Anticommutation bounds for the Γ model on a 12-site fragment of the triangular lattice

With Pauli matrices X, Y, Z on 12 sites, H is the sum of
−YᵢZⱼ − ZᵢYⱼ on i–j = 1–2, 4–10, 5–6, 7–8, 11–12
−XᵢZⱼ − ZᵢXⱼ on i–j = 1–7, 2–8, 3–9, 5–11, 6–12
−XᵢYⱼ − YᵢXⱼ on i–j = 1–8, 2–3, 5–12, 6–7, 10–11
Bound its lowest eigenvalue E₀.

Bounds, including those on the stars' eigenvalues, are rounded outwards (lower ones down, upper ones up). Percentages come from the printed bounds.

The 30 terms alone give E₀ ≥ −30×1 = −30. If strings P anticommute in pairs, (Σ cP)² = Σ c². Split H into such groups, and add up their minima:
  −Y₁Z₂ − X₂Z₈ − X₁Y₈ ≥ −√3
  −Z₁Y₂ − Z₂X₈ − X₂Y₃ ≥ −√3
  −Y₄Z₁₀ ≥ −1
  −Z₄Y₁₀ − X₁₀Y₁₁ ≥ −√2
  −Y₅Z₆ − Z₅X₁₁ − X₅Y₁₂ ≥ −√3
  −Z₅Y₆ − Z₆X₁₂ − X₆Y₇ ≥ −√3
  −Y₇Z₈ − X₁Z₇ − Y₆X₇ ≥ −√3
  −Z₇Y₈ − Z₁X₇ − Y₁X₈ ≥ −√3
  −Y₁₁Z₁₂ − X₅Z₁₁ − Y₁₀X₁₁ ≥ −√3
  −Z₁₁Y₁₂ − X₆Z₁₂ − Y₅X₁₂ ≥ −√3
  −X₃Z₉ ≥ −1
  −Z₃X₉ − Y₂X₃ ≥ −√2
So E₀ ≥ −8×√3 − 2×1 − 2×√2 ≥ −18.685.

Halving some terms between two groups does better:
  −Y₁Z₂ − X₂Z₈ − Y₂X₃ ≥ −√3
  −Z₁Y₂ − Z₂X₈ − X₁Y₈ ≥ −√3
  −Y₄Z₁₀ − 0.5X₁₀Y₁₁ ≥ −√1.25
  −Z₄Y₁₀ − 0.5X₁₀Y₁₁ ≥ −√1.25
  −Y₅Z₆ − Z₅X₁₁ − X₅Y₁₂ ≥ −√3
  −Z₅Y₆ − Z₆X₁₂ − X₆Y₇ ≥ −√3
  −Y₇Z₈ − X₁Z₇ − Y₆X₇ ≥ −√3
  −Z₇Y₈ − Z₁X₇ − Y₁X₈ ≥ −√3
  −Y₁₁Z₁₂ − X₅Z₁₁ − Y₁₀X₁₁ ≥ −√3
  −Z₁₁Y₁₂ − X₆Z₁₂ − Y₅X₁₂ ≥ −√3
  −X₃Z₉ − 0.5X₂Y₃ ≥ −√1.25
  −Z₃X₉ − 0.5X₂Y₃ ≥ −√1.25
So E₀ ≥ −8×√3 − 4×√1.25 ≥ −18.329.

Or split H into stars, each with half of each of one site's bonds. Their lowest eigenvalues are at least −1.708 for {1,2,5,6,7,8,11,12}, −1.367 for {3,10} and −1 for {4,9}, so E₀ ≥ −18.398.

From above, take a stabilizer state with Y₄Z₁₀ = Z₄Y₁₀ = Y₅Z₆ = Z₅Y₆ = Y₁₁Z₁₂ = Z₁₁Y₁₂ = X₁Z₇ = Z₁X₇ = X₂Z₈ = Z₂X₈ = X₃Z₉ = Z₃X₉ = +1. The other 18 terms average 0, as each anticommutes with one of these (Y₁Z₂ with X₁Z₇, Z₁Y₂ with X₁Z₇, Y₇Z₈ with X₁Z₇, Z₇Y₈ with Z₁X₇, X₅Z₁₁ with Y₅Z₆, Z₅X₁₁ with Y₅Z₆, X₆Z₁₂ with Y₅Z₆, Z₆X₁₂ with Z₅Y₆, …). So E₀ ≤ −12×1 = −12.

A Lanczos vector on 4096 states certifies E₀ ≤ −16.27207. Relative to that upper bound, the groups are 13% off, the stars 13% and the stabilizer state 26%. A moment bound minimizes ⟨H⟩ requiring only ⟨O†O⟩ ≥ 0, for O in the span of 1 and:
  the 36 single Paulis (594 moments after symmetry, 0.1 s): no gain over −30
  the 30 terms, knowing only which anticommute (Lovász): E₀ ≥ −18.295, 12% off
  the terms, with their true products (375 moments): E₀ ≥ −18.149, 12% off

Uncertified means of each type of term:
term | Lovász | last relaxation | a ground state
YZ | 0.641 | 0.642 | 0.592
ZY | 0.641 | 0.643 | 0.614
XZ | 0.641 | 0.642 | 0.609
ZX | 0.641 | 0.642 | 0.597
XY | 0.547 | 0.529 | 0.399
YX | 0.547 | 0.531 | 0.444